Second-order bounds on the spatial extent of GaH₂⁻

GaH₂⁻ lies in the yz plane, with z pointing from Ga along the bisector of its two equal bonds. It has Ga–H = 1.73 Å and ∠HGaH = 92°. Ĥ is the Coulomb Hamiltonian of 6 electrons (28 more are frozen) in 6 orbitals: 8a₁² 4b₂² 9a₁² of Hartree–Fock (RHF) in aug-cc-pVDZ, and the 3 virtual combinations closest to the STO-3G space. Its rounded integrals define a finite-basis problem, not the continuum one. Energies are in Eh, with totals counted from E(RHF) = −1924.331 Eh. The Fock levels are 8a₁ −0.331 (59% on Ga), 4b₂ −0.168 (68% on H), 9a₁ −0.052 (82% on Ga), 4b₁ 0.346 (100% on Ga), 5b₂ 0.562 (69% on Ga) and 10a₁ 0.660 (59% on Ga). Percentages are uncertified weights of orbitals on sets of like atoms and, below, of vectors in excitations i → a of the RHF determinant (only the largest are listed).

ψ is the lowest of 56 ¹A₁ states (in C₂v), and A is the spatial extent, Σr² over the 6 active electrons, about the centre of nuclear charge (in a₀²). Operators are projected on these states. Enclose ⟨A⟩ in ψ with a width quadratic in the error of the trial states φ: the normalized Møller–Plesset wavefunctions through a given order. A sharp floor under the second level may be used. Bounds are rounded outwards. Widths are taken from the printed bounds; other table entries, intermediate steps and diagnostics use unrounded values.

As exceptions, shares of the width and ratios quoted in the text come from the printed numbers. The bound s on the sine of φ's angle to ψ is rounded up.

The one-electron matrix of A has the rounded eigenvalues 6.19, 7.07, 7.43, 11.13, 14.37, 16.5. Filling the unrounded ones from either end with 3 pairs gives A₋ = 41.3 ≤ A ≤ A₊ = 84.1. The second ¹A₁ level (92% 9a₁² → 4b₁²), rounded down, is β = 0.335. A verified Cholesky factorization of Ĥ − β plus a rank-one term proves that only ψ lies below it (this step needs the whole matrix, and is not timed below). Let E and a be the means in φ, r = (Ĥ − E)φ, σ = ‖r‖ and f = (A − a)φ. By Temple and Eckart, the sine of φ's angle to ψ is at most s = σ/√(σ² + (β − E)²).

For x ⊥ φ, subtracting [Ĥ, |x⟩⟨φ| − |φ⟩⟨x|] from A leaves ⟨A⟩ unchanged since ψ is an eigenstate (the hypervirial theorem). In φ, the mean becomes a′ = a − 2⟨r, x⟩ and the spread ρ = ‖f − Kx‖, where K is Ĥ − E projected off φ. Splitting ψ along and across φ then puts ⟨A⟩ between a′ ∓ 2sρ + s²(A∓ − a′ ∓ 2σ‖x‖), and solving Kx ≈ f removes the term linear in s.

Order 3 has E = −0.0313 and σ = 0.01238, so s = 0.01238/√(0.01238² + 0.3663²) ≈ 0.0338. It has a = 75.2614, ‖f‖ = 5.765 and ⟨r, f⟩ = 0.0226. On f, K has mean 0.62923 and root mean square 0.63934, so the best multiple is x = (0.62923/0.63934²) f = 1.54 f, with ρ = 5.765×√(1 − (0.62923/0.63934)²) ≈ 1.02. With x minimizing ρ among m vectors f, Kf, …:
m | ms | ρ | ‖x‖ | a′ | 2sρ | lower | upper
0 | – | 5.76 | 0 | 75.2614 | 0.389 | 74.83 | 75.67
1 | 0.4 | 1.02 | 8.87 | 75.1919 | 0.0690 | 75.08 | 75.28
2 | 1 | 0.404 | 9.39 | 75.1837 | 0.0273 | 75.11 | 75.23
4 | 2 | 0.0770 | 9.58 | 75.1823 | 0.00520 | 75.138 | 75.198
8 | 3 | 0.00405 | 9.59 | 75.1817 | 0.000273 | 75.142 | 75.193
16 | 4 | 1.69×10⁻⁶ | 9.59 | 75.1816 | 1.14×10⁻⁷ | 75.142 | 75.193

At m = 8 the bounds are 75.1817 − 0.000273 − 0.00114×(33.88 + 0.24) and 75.1817 + 0.000273 + 0.00114×(8.92 + 0.24). The two terms in ρ are then 1.1% of the width, against 93% at m = 0. The last x is 45% 4b₂ → 5b₂, 33% 8a₁ → 10a₁ and 8.4% 9a₁ → 10a₁, and its largest contributions to a′ − a are −0.017 (8a₁ → 10a₁), −0.014 (4b₂ → 5b₂) and −0.012 (9a₁² → 4b₁²).

Diagonalization gives 75.17919, from which these errors are counted. Each row uses the first m within 15% of its best width, and the last column divides its width by 0.485, the distance from RHF's 75.664 to the uncertified true 75.179 (A₋ or A₊ marks a bound no better than that):
φ | dimension | σ | s | error of a | of the last a′ | width at m = 0 | m used | lower | upper | relative width
RHF | 1 | 0.172 | 0.457 | 0.48 | 0.30 | 21 | 2 | 67 | 79 | 25
order 1 | 20 | 0.0629 | 0.172 | 0.36 | 0.049 | 5.3 | 4 | 74.1 | 75.6 | 3.1
order 2 | 52 | 0.0270 | 0.0736 | 0.18 | 0.011 | 2.0 | 4 | 74.99 | 75.26 | 0.56
order 3 | 56 | 0.0124 | 0.0338 | 0.082 | 0.0024 | 0.84 | 8 | 75.142 | 75.193 | 0.11
order 4 | 56 | 0.00586 | 0.0160 | 0.036 | 0.00056 | 0.39 | 8 | 75.170 | 75.183 | 0.027
order 6 | 56 | 0.00133 | 0.00364 | 0.0067 | 2.9×10⁻⁵ | 0.086 | 8 | 75.17874 | 75.17937 | 0.0013

From order 1 to order 6, s falls 47-fold, the plain width 62-fold and the corrected one 2400-fold. The RHF value, 75.663915, is first excluded by order 1, and order 6 proves that correlation in this space lowers ⟨A⟩ by 0.48454 to 0.48518 a₀². Of the uncertified shift, −0.485, changes of occupation (chiefly 4b₂ −0.022, 9a₁ −0.031, 4b₁ +0.029, 5b₂ +0.024 and 10a₁ +0.021) supply −0.359. The other −0.126 is off-diagonal, A_pq times the density matrix, with its largest terms from 8a₁–10a₁ (2×3.05×(−0.0181) ≈ −0.11), 4b₂–5b₂ (2×2.67×(−0.0150) ≈ −0.080) and 9a₁–10a₁ (2×1.43×0.0138 ≈ 0.039).

Changing ∠HGaH from 92°, with new orbitals, order 6 gives:
∠HGaH | RHF | range | s | m | ρ | a′ | lower | upper
120° | 80.15 | [41.2, 89.2] | 0.0041 | 8 | 0.0039 | 79.60198 | 79.60130 | 79.60218
140° | 86.23 | [41.1, 95.9] | 0.0056 | 8 | 0.0081 | 85.5943 | 85.5928 | 85.5948
160° | 96.66 | [41.1, 107.5] | 0.0100 | 16 | 7.1×10⁻⁵ | 95.9402 | 95.9347 | 95.9414

So ⟨A⟩ rises at each step from 92° to 160°.